Consistent marginals for the XXZ chain in a transverse field

Each site n ∈ ℤ has a spin ½, with Pauli matrices Xₙ, Yₙ, Zₙ, and

H = Σₙ [YₙYₙ₊₁ + ZₙZₙ₊₁ + 0.5 XₙXₙ₊₁ − Zₙ].

Bound the ground-state energy per site, e, by requiring a cluster's density matrix to look translation invariant.

Gaps and percentages come from the printed, rounded numbers, unless stated otherwise.

On sites 1, 2, 3, sharing each term equally among its copies gives

K = (1/2) (Y₁Y₂ + Y₂Y₃ + Z₁Z₂ + Z₂Z₃) + (1/4) (X₁X₂ + X₂X₃) − (1/3) (Z₁ + Z₂ + Z₃),

whose translates add up to H. The sectors of K begin at −1.366 for even parity of the number of steps down from all spins up and −2.015 for odd. The lowest is a root of 36λ³ − 12λ² − 149λ + 43. So e ≥ −2.015 (bounds are verified and rounded outwards). Averaged over translations, the true state has the same reduced density matrix (marginal) on sites 1, 2 and on 2, 3, and minimizing ⟨K⟩ under that condition raises the bound to −1.759. To see what matters, each row below requires one more operator to have the same mean on all its copies in the cluster. Each was picked for its gain and simplicity, from up to 13 tried at that step.

operator | copies' means in the previous optimal density matrix | e ≥ | part of the full gain so far
Zₙ | 0.70, −0.42, 0.70 | −1.759 | 100%

The multipliers of these conditions add terms that cancel between translates. Rounded, they give the certificate

K′ = 0.5 Y₁Y₂ + 0.5 Y₂Y₃ + 0.5 Z₁Z₂ + 0.5 Z₂Z₃ + 0.25 X₁X₂ + 0.25 X₂X₃ − 0.18 Z₁ − 0.64 Z₂ − 0.18 Z₃.

On ↑↑↑, ↑↓↓, ↓↑↓, ↓↓↑ the matrix is [[0, −0.25, 0, −0.25], [−0.25, 0.64, 0.75, 0], [0, 0.75, −1.28, 0.75], [−0.25, 0, 0.75, 0.64]]. The sectors of K′ begin at −1.763 for even parity and −1.758 for odd. So e ≥ −1.763. The last row's −1.759 uses the multipliers before rounding, in a separate certificate.

On sites 1…4, equal shares give −1.810, and equal marginals on 1, 2, 3 and on 2, 3, 4 give −1.689.

operator | copies' means in the previous optimal density matrix | e ≥ | part of the full gain so far | lost if only this row is dropped (from unrounded values)
YₙYₙ₊₁ | −0.92, −0.39, −0.92 | −1.706 | 86% | 3%
Zₙ | 0.24, 0.01, 0.01, 0.24 | −1.694 | 96% | under 0.1%
ZₙZₙ₊₁ | −0.654, −0.664, −0.654 | −1.692 | 98% | 4%
XₙXₙ₊₁ | −0.586, −0.568, −0.586 | −1.689 | 100% | 3%

Rounded, the multipliers of these conditions give

K″ = 0.08 Y₁Y₂ + 0.84 Y₂Y₃ + 0.08 Y₃Y₄ + 0.64 Z₁Z₂ − 0.28 Z₂Z₃ + 0.64 Z₃Z₄ − 0.06 X₁X₂ + 0.62 X₂X₃ − 0.06 X₃X₄ − 0.24 Z₁ − 0.26 Z₂ − 0.26 Z₃ − 0.24 Z₄.

The sectors of K″ begin at −1.6892 for even parity and −1.672 for odd. So e ≥ −1.690. The last row's −1.689 uses the multipliers before rounding, in a separate certificate.

Matrix-product states of bond dimension χ give e ≤ −1.497 (χ = 2), −1.551 (χ = 4), −1.558 (χ = 8) and −1.559 (χ = 16 to 32). The best product state found has −1.125, so the correlation energy is about 0.434. The table's three lower bounds impose no condition, equal means for the terms of H, and equal marginals. The gap from the third to −1.559 is given relative to the correlation energy.

cluster | states | no condition | terms of H | marginals | gap | time
1, 2 | 4 | −2.5 | −2.5 | −2.5 | 217% | 0.03 s
1, 2, 3 | 8 | −2.015 | −1.759 | −1.759 | 46% | 0.03 s
1…4 | 16 | −1.810 | −1.689 | −1.689 | 30% | 0.03 s
1…5 | 32 | −1.823 | −1.647 | −1.641 | 19% | 0.05 s
1…6 | 64 | −1.682 | −1.614 | −1.610 | 12% | 0.1 s
1…7 | 128 | −1.736 | −1.611 | −1.610 | 12% | 0.8 s

Hence −1.610 ≤ e ≤ −1.559. The lower bound comes from the marginals on sites 1…7, by a separate certificate that is not printed. On sites 1…7, operators outside H close 2% of the gap left at −1.611.

uncertified mean | optimum on 3 spins | on 7 | trial state
YₙYₙ₊₁ | −0.718 | −0.664 | −0.647
ZₙZₙ₊₁ | −0.589 | −0.542 | −0.538
XₙXₙ₊₁ | −0.597 | −0.525 | −0.495
Zₙ | 0.154 | 0.142 | 0.127

The optimum has entropy 0.84 bits on sites 1, 2, 3 but 1.16 on 1, 2, a drop that no translation-invariant state can have. On 1…7 the drop is 0.99 bits.

With coefficient g on O = Zₙ, equal marginals within sites 1…6 and freshly optimized trial states with χ ≤ 16 give:

g | e ≥ | e ≤ | product state | gap | ⟨O⟩ at the optimum | in the trial state
−0.25 | −1.579 | −1.503 | −1.008 | 15% | 0.002 | 0.027
−0.5 | −1.580 | −1.513 | −1.031 | 14% | 0.004 | 0.058
−1 | −1.610 | −1.559 | −1.125 | 12% | 0.132 | 0.127
−1.5 | −1.686 | −1.642 | −1.281 | 12% | 0.188 | 0.206
−2 | −1.819 | −1.767 | −1.500 | 19% | 0.328 | 0.297